Delsarte–Yudin and Cohn–Woo three-point bounds for 7 particles on the sphere S³ with the inverse-cube repulsion 1/r³

N = 7 classical particles lie on the unit sphere in ℝ⁴, and r is the chord between two. The energy E sums 1/r³ over all 21 pairs, and E₀ is its minimum.

Bounds are rounded outwards (lower ones down, upper ones up). The percentages that pairs and triples leave or close come from the printed bounds.

With t = x·y = 1 − r²/2, a pair has f(t) = 1/(2 − 2t)^(3/2). The zonal polynomials of S³ are P₁ = t, P₂ = (4t² − 1)/3, P₃ = 2t³ − t, P₄ = (16t⁴ − 12t² + 1)/5, … By the addition theorem, each structure factor S_k = 1 + (2/7) Σ_pairs P_k(t) is a sum of squares. For h = Σ c_k P_k,
E = 24.5 c₀ − 3.5 h(1) + Σ_pairs (f − h) + 3.5 Σ_(k≥1) c_k S_k,
so E₀ ≥ 24.5 c₀ − 3.5 h(1) if h ≤ f and c₁, c₂, … ≥ 0.

Where should h touch f? The uniform moments are ⟨t^j⟩ = 0, 1/4, 0, … If S₁ to S_m vanished, a particle's 6 partners would have Σ t^j = 7⟨t^j⟩ − 1 = −1, 3/4, −1, … up to j = m. Rule m, the Gauss or Radau quadrature for these sums, puts w partners at each root t of a polynomial. As f's derivatives are nonnegative, its Hermite interpolant there is an h ≤ f. Each has c_k ≥ 0, and proves E₀ ≥ 3.5 Σ w f. The last column is the rule's own 1 + Σ w P_(m+1)(t), which no real configuration can make negative. All entries are calculated from the unrounded t and w.
m | polynomial | t (w) | f(t) | lower bound | S_(m+1)
1 | 6t + 1 | −1/6 (6) | 0.2806 | 5.891 | −0.78
2 | (t + 1)(20t + 1) | −1 (0.74), −1/20 (5.26) | 0.1250, 0.3286 | 6.375 | 0.53
At m = 3, 8t² + 12t + 1 has a root outside (−1, 1). Rule 2 has S₄ = 2.8, S₅ = 0.0035, S₆ = 1.0, S₇ = 0.52, S₈ = 2.3, and nothing negative up to k = 14, so by duality those degrees add nothing.

For an explicit h of degree 2, round the nodes to −1, 0, 0 (doubled where h is tangent). Calculated unrounded and shown to 5 decimals, f's divided differences are
order 0: 0.125, 0.35355, 0.35355
order 1: 0.22855, 0.53033
order 2: 0.30178
h = 0.125 + 0.22855(t + 1) + 0.30178(t + 1)t
= 0.35355 + 0.53033t + 0.30178t²
= 0.429 + 0.53033 P₁ + 0.22633 P₂.
Here f − h = (t + 1)t² f⁽³⁾(ξ)/6 ≥ 0, h(1) = 1.18566 and E₀ ≥ 6.36.

Could real particles follow rule 2? Call its shells A, B. The polynomials ℓ_a = Σ ℓ_ak P_k that are 1 on shell a and 0 on the others are −0.0526 − 1.0526 P₁, 1.0526 + 1.0526 P₁. Sums of their products would be uniform averages, so a pair in shell c, at t, would carry 7 Σ ℓ_ak ℓ_bk P_k(t)/n_k − ℓ_a(1)δ_bc − ℓ_b(1)δ_ac triangles with the other sides a and b, where n_k = 1, 4 counts harmonics. The table uses the unrounded t and ℓ.
ab on c | Gram determinant | count
AA on A | −4 | 0.291
AB on A | −1.103 | −0.554
BB on A | −0.01 | 5.817
AA on B | −1.103 | −0.078
AB on B | −0.01 | 0.814
BB on B | 0.992 | 3.449
The count is negative for AB on A and AA on B. The count is positive, although a negative determinant forbids the triangle, for AA on A, BB on A and AB on B.

For three distinct particles x, y, z let u = x·y, v = x·z, p = y·z − uv and q = (1 − u²)(1 − v²). The zonal polynomials of the azimuths about x become Q₀ = 1, Q₁ = p, Q₂ = (3p² − q)/2, Q₃ = (5p³ − 3pq)/2, Q₄ = (35p⁴ − 30p²q + 3q²)/8, Q₅ = (63p⁵ − 70p³q + 15pq²)/8, … Averaged over triples, M_k[i, j] = 5⟨u^i v^j Q_k⟩ + ⟨u^(i+j) (1 − u²)^k⟩ is positive semidefinite, by the same addition theorem, and the Gram determinant requires q ≥ p². A semidefinite program adds this up to total degree D, and interval arithmetic verifies its bound.
D | moments | nearest shells t (w) with w > 0.06, uncertified | lower bound | seconds
4 | 10 | −1 (0.7), −0.35 (0.5), −0.02 (4.8) | 6.4268 | 0.2
6 | 22 | −0.92 (0.9), −0.17 (1.1), −0.0001 (4) | 6.4533 | 0.2
8 | 40 | −1 (0.5), −0.96 (0.1), −0.51 (0.8), −0.004 (4.6) | 6.47530 | 0.2
10 | 66 | −1 (0.6), −0.49 (0.9), 0 (4.5) | 6.47566 | 0.97
12 | 101 | −1 (0.6), −0.49 (0.9), 0 (4.5) | no gain | 1.8
14 | 146 | −1 (0.6), −0.49 (0.9), 0 (4.5) | no gain | 6.5

The best of 1000 numerical descents has, numerically, 2 kinds of site (4 + 3). Its pairs lie at t = −1 (×2), −1/2 (×3), 0 (×16), where f = 0.1250, 0.1925, 0.3536. Its verified energy gives 6.47566 ≤ E₀ ≤ 6.48421. Pairs alone leave 1.7% of the upper bound. Triples close 47.4% of that at D = 4, 71.7% at D = 6, 91.8% at D = 8, 92.2% at D = 10, 92.2% at D = 12 and 92.2% at D = 14, leaving 0.13%.

At D = 6 the gain over pairs (uncertified) falls to 29% without M₁ and 38% without M₂. It stays above 95% without any one of q ≥ p², M₀ and M₃. At D = 10, S₁ to S₄ are 0, 0.032, 0.67, 2.3 in the relaxed optimum (where 0 means under 10⁻⁴) and 0, 0.048, 0.64, 2.3 in the trial. On the trial, the certificate's slack comes from M₂ (over 99%) and smaller terms (under 1%). No pair's slack can exceed the gap, so interval bounds on it show that a ground state has every r in [0.74, 0.82] or [1.28, 2].